Envelope bounds from Coulomb and oscillator tangents

(a) A particle in three dimensions has H = −∇² + V with V = ln(r + 4) (ħ²/2m = 1). E(n, ℓ) is the level with n radial nodes and angular momentum ℓ. Enclose E(0, 0), E(0, 1) and E(0, 8).
(b) As in (a), with V = 2 ln(r + 4).
(c) As in (a), with V = 8 ln(r + 4).

Bounds are rounded outwards (lower ones down, upper ones up). Percentage gaps come from the rounded numbers as printed.

(a) Here V′ = 1/(r + 4), and
  (r²V′)′ = r(r + 8)/(r + 4)² ≥ 0
  (V′/r)′ = −2(r + 2)/(r²(r + 4)²) ≤ 0
So V is convex in −1/r and concave in r². It lies above each tangent A − Z/r, with levels A − Z²/(2n + 2ℓ + 2)², and below each tangent B + ω²r², with levels B + ω(4n + 2ℓ + 3).

E(0, 0). The best Coulomb contact solves r³V′ = 2, near r = 2.33. At r = 5/2, Z = r²V′ = 25/26 and A = V + rV′ = 5/13 + ln(13/2), so E ≥ 5/13 + ln(13/2) − (25/52)² > 2.025. For the oscillator r³V′ = 9/2 near 3.19. At r = 3, ω² = V′/(2r) = 1/42 and B = V − rV′/2 = ln 7 − 3/14, so E ≤ ln 7 − 3/14 + 3√(1/42) < 2.195.

E(0, 1). The best Coulomb contact solves r³V′ = 8, near r = 4.00. At r = 4, Z = r²V′ = 2 and A = V + rV′ = 1/2 + ln 8, so E ≥ 1/2 + ln 8 − (1/2)² = 1/4 + ln 8 > 2.329. For the oscillator r³V′ = 25/2 near 4.79. At r = 5, ω² = V′/(2r) = 1/90 and B = V − rV′/2 = ln 9 − 5/18, so E ≤ ln 9 − 5/18 + 5√(1/90) < 2.447.

E(0, 8). The best Coulomb contact solves r³V′ = 162, near r = 14.4. At r = 14, Z = r²V′ = 98/9 and A = V + rV′ = 7/9 + ln 18, so E ≥ 7/9 + ln 18 − (49/81)² > 3.302. For the oscillator r³V′ = 361/2 near 15.1. At r = 15, ω² = V′/(2r) = 1/570 and B = V − rV′/2 = ln 19 − 15/38, so E ≤ ln 19 − 15/38 + 19√(1/570) < 3.346.

The bounds, and their gap as a share of the state's kinetic energy, are
level | lower | upper | numerical (uncertified) | kinetic energy (uncertified) | gap
E(0, 0) | 2.025 | 2.195 | 2.1378 | 0.205 | 83%
E(0, 1) | 2.329 | 2.447 | 2.4001 | 0.260 | 45%
E(0, 8) | 3.302 | 3.346 | 3.3241 | 0.392 | 11%

(b) Here V′ = 2/(r + 4), and
  (r²V′)′ = 2r(r + 8)/(r + 4)² ≥ 0
  (V′/r)′ = −4(r + 2)/(r²(r + 4)²) ≤ 0
So V is convex in −1/r and concave in r².

E(0, 0). The best Coulomb contact solves r³V′ = 2, near r = 1.80. At r = 5/3, Z = r²V′ = 50/51 and A = V + rV′ = 10/17 + 2 ln(17/3), so E ≥ 10/17 + 2 ln(17/3) − (25/51)² > 3.817. For the oscillator r³V′ = 9/2 near 2.44. At r = 5/2, ω² = V′/(2r) = 4/65 and B = V − rV′/2 = 2 ln(13/2) − 5/13, so E ≤ 2 ln(13/2) − 5/13 + 3√(4/65) < 4.104.

E(0, 1). The best Coulomb contact solves r³V′ = 8, near r = 3.04. At r = 3, Z = r²V′ = 18/7 and A = V + rV′ = 6/7 + 2 ln 7, so E ≥ 6/7 + 2 ln 7 − (9/14)² = 87/196 + 2 ln 7 > 4.335. For the oscillator r³V′ = 25/2 near 3.63. At r = 4, ω² = V′/(2r) = 1/32 and B = V − rV′/2 = 2 ln 8 − 1/2, so E ≤ 2 ln 8 − 1/2 + 5√(1/32) < 4.543.

E(0, 8). The best Coulomb contact solves r³V′ = 162, near r = 10.6. At r = 21/2, Z = r²V′ = 441/29 and A = V + rV′ = 42/29 + 2 ln(29/2), so E ≥ 42/29 + 2 ln(29/2) − (49/58)² > 6.082. For the oscillator r³V′ = 361/2 near 11.1. At r = 11, ω² = V′/(2r) = 1/165 and B = V − rV′/2 = 2 ln 15 − 11/15, so E ≤ 2 ln 15 − 11/15 + 19√(1/165) < 6.162.

The bounds, and their gap as a share of the state's kinetic energy, are
level | lower | upper | numerical (uncertified) | kinetic energy (uncertified) | gap
E(0, 0) | 3.817 | 4.104 | 4.0124 | 0.350 | 82%
E(0, 1) | 4.335 | 4.543 | 4.4627 | 0.454 | 46%
E(0, 8) | 6.082 | 6.162 | 6.1237 | 0.728 | 11%

(c) Here V′ = 8/(r + 4), and
  (r²V′)′ = 8r(r + 8)/(r + 4)² ≥ 0
  (V′/r)′ = −16(r + 2)/(r²(r + 4)²) ≤ 0
So V is convex in −1/r and concave in r².

E(0, 0). The best Coulomb contact solves r³V′ = 2, near r = 1.08. At r = 1, Z = r²V′ = 8/5 and A = V + rV′ = 8/5 + 8 ln 5, so E ≥ 8/5 + 8 ln 5 − (4/5)² = 24/25 + 8 ln 5 > 13.83. For the oscillator r³V′ = 9/2 near 1.45. At r = 3/2, ω² = V′/(2r) = 16/33 and B = V − rV′/2 = 8 ln(11/2) − 12/11, so E ≤ 8 ln(11/2) − 12/11 + 3√(16/33) < 14.64.

E(0, 1). The best Coulomb contact solves r³V′ = 8, near r = 1.80. At r = 7/4, Z = r²V′ = 98/23 and A = V + rV′ = 56/23 + 8 ln(23/4), so E ≥ 56/23 + 8 ln(23/4) − (49/46)² > 15.29. For the oscillator r³V′ = 25/2 near 2.12. At r = 2, ω² = V′/(2r) = 1/3 and B = V − rV′/2 = 8 ln 6 − 4/3, so E ≤ 8 ln 6 − 4/3 + 5√(1/3) < 15.89.

E(0, 8). The best Coulomb contact solves r³V′ = 162, near r = 5.84. At r = 6, Z = r²V′ = 144/5 and A = V + rV′ = 24/5 + 8 ln 10, so E ≥ 24/5 + 8 ln 10 − (8/5)² = 56/25 + 8 ln 10 > 20.66. For the oscillator r³V′ = 361/2 near 6.11. At r = 6, ω² = V′/(2r) = 1/15 and B = V − rV′/2 = 8 ln 10 − 12/5, so E ≤ 8 ln 10 − 12/5 + 19√(1/15) < 20.93.

The bounds, and their gap as a share of the state's kinetic energy, are
level | lower | upper | numerical (uncertified) | kinetic energy (uncertified) | gap
E(0, 0) | 13.83 | 14.64 | 14.404 | 0.989 | 82%
E(0, 1) | 15.29 | 15.89 | 15.684 | 1.32 | 45%
E(0, 8) | 20.66 | 20.93 | 20.811 | 2.39 | 11%